Completing the square for LiH₇⁹⁺ as a centred pentagonal bipyramid

Nucleus 1 (charge 3) is at (0,0,0); nuclei 2–6 (charge 1) are at height z = 0, 1 from the z axis, at azimuths 0°, 72°, …, 288°; nucleus 7 (charge 1) is at (0,0,0.8); nucleus 8 (charge 1) is at (0,0,−0.8). They are held fixed. An electron in ℝ³, at distances r₁, …, r₈ from them, has H = −½Δ − 3/r₁ − 1/r₂ − … − 1/r₈ in atomic units. We bound its ground energy E from below by an inequality that holds point by point.

Bounds are rounded outwards (lower ones down, upper ones up). Gaps, and the percentages of them closed, come from the printed numbers.

For any real vector field F, ‖∇ψ + Fψ‖² ≥ 0 shows that E is at least the infimum of W = V + ½div F − ½|F|², V being H's potential. With unit vectors uᵢ pointing away from the nuclei, div uᵢ = 2/rᵢ. So F = 3u₁ + u₂ + u₃ + u₄ + u₅ + u₆ + u₇ + u₈ cancels V exactly, but reaches |F| = 10 far away and proves only E ≥ −50.

The point group D₅h makes the sites within {2–6} and {7,8} equivalent. The distances are
site | to 1 | to 2 | to 3 | to 4 | to 5 | to 6 | to 7 | to 8
1 | 0 | 1 | 1 | 1 | 1 | 1 | 0.8 | 0.8
2 | 1 | 0 | 1.18 | 1.90 | 1.90 | 1.18 | 1.28 | 1.28
7 | 0.8 | 1.28 | 1.28 | 1.28 | 1.28 | 1.28 | 0 | 1.6

Keep those cusps but let F = Σ fᵢuᵢ weaken with tᵢ = rᵢ/(rᵢ + 1). Then V + ½div F = Σ [(fᵢ − Zᵢ)/rᵢ + ½uᵢ·∇fᵢ], Zᵢ being the charges. Tuning the coefficients, and then searching among round ones nearby, gives
f₁ = 3 − 1.5t₁ + 2.5t₁² + 0.5t₁(t₂+t₃+t₄+t₅+t₆) + 3t₁(t₇+t₈),
f₂ = 1 − 3t₂ − 2.5t₂² − 1.5t₂t₁ + t₂(t₃+t₆) + 1.5t₂(t₄+t₅) − 0.5t₂(t₇+t₈),
f₇ = 1 − t₇ − t₇² + 2t₇t₁ − 0.5t₇(t₂+t₃+t₄+t₅+t₆) + 2.5t₇t₈,
and the others by symmetry. Far away every t is 1, so Σ fᵢ = 12.5 + 5×(−2) + 2×1 = 4.5 and W = −10.125. At some nearer points, in floating point, with W from the two rounded columns before it:
point | all tᵢ | all fᵢ | V + ½div F | ½F² | W
midway 1–7 | 0.29 0.52 0.52 0.52 0.52 0.52 0.29 0.55 | 3.86 −0.32 −0.32 −0.32 −0.32 −0.32 0.82 0.15 | −7.864 | 3.375 | −11.239
midway 1–2 | 0.33 0.33 0.49 0.59 0.59 0.49 0.49 0.49 | 4.16 0.31 −0.32 −0.85 −0.85 −0.32 0.59 0.59 | −7.731 | 3.921 | −11.652
midway 2–3 | 0.45 0.37 0.37 0.59 0.64 0.59 0.53 0.53 | 4.83 0.15 0.15 −0.92 −1.26 −0.92 0.68 0.68 | −7.034 | 4.933 | −11.967
midway 2–7 | 0.39 0.39 0.51 0.60 0.60 0.51 0.39 0.57 | 4.42 0.13 −0.38 −0.85 −0.85 −0.38 0.80 0.37 | −7.101 | 4.975 | −12.076
midway 2–4 | 0.24 0.49 0.41 0.49 0.56 0.56 0.46 0.46 | 3.73 −0.22 0.11 −0.22 −0.57 −0.57 0.50 0.50 | −7.686 | 4.412 | −12.098
At a nucleus W stays finite, but can depend on the direction of approach: −11.81 at 1, −10.29 ± 1.37 at 2 and −10.13 ± 1.58 at 7. The lowest value that a search finds is −12.237, at the distances 0.46, 1.2, 1.4, 1.2, 0.76, 0.76, 0.68, 1.1 from the nuclei. Points prove nothing between them, so interval arithmetic covers space, up to symmetry, with about 50000 boxes, and proves W ≥ −12.24 in all of them and beyond. Hence E ≥ −12.24.

W is concave in the coefficients, so tuning them is a convex problem. The proved floors below come from unrounded coefficients, tuned with a penalty on their size and a margin far away to spare boxes; the last column is the optimum without those, on sample points and uncertified. If ten million boxes give no proof, the penalty is raised, and the table counts only the last try. Gaps are measured from the top of −11.930 ≤ E ≤ −11.918, which 20 Sturmian shells give in 3.2 s.
terms in fᵢ | coefficients | E ≥ | gap/(−E) | boxes | time | optimum
tᵢ | 3 | −14 | 17% | 2000 | 0.6 s | −13.9
up to tᵢ² | 6 | −13.1 | 9.9% | 70000 | 0.6 s | −13.0
up to tᵢ⁴ | 12 | −12.37 | 3.8% | 40000 | 0.6 s | −12.30
up to tᵢ², tᵢtⱼ | 15 | −12.1 | 1.5% | 2000000 | 14 s | −11.96
up to tᵢ³, tᵢtⱼ | 18 | −12.1 | 1.5% | 300000 | 3.5 s | −11.94
up to tᵢ⁴, tᵢtⱼ, tᵢ²tⱼ, tᵢtⱼ² | 39 | −11.99 | 0.60% | 2000000 | 13 s | −11.927
Row 5's own tuning proved only −12.14, so it shows the floor of an earlier field in its family.

From the optimum −13.0, two more powers of tᵢ close 65% of the gap, and the products tᵢtⱼ instead close 96%. Leaving out one product and its symmetric partners lowers the optimum −11.96 to −12.06 for t₁t₂ (1 apart), −11.99 for t₁t₇ (0.8 apart), −11.97 for t₂t₃ (1.18 apart), −11.97 for t₂t₄ (1.90 apart) and −11.97 for t₂t₇ (1.28 apart), but widens the fourth row's optimal gap by under a fifth for t₇t₈ (1.6 apart).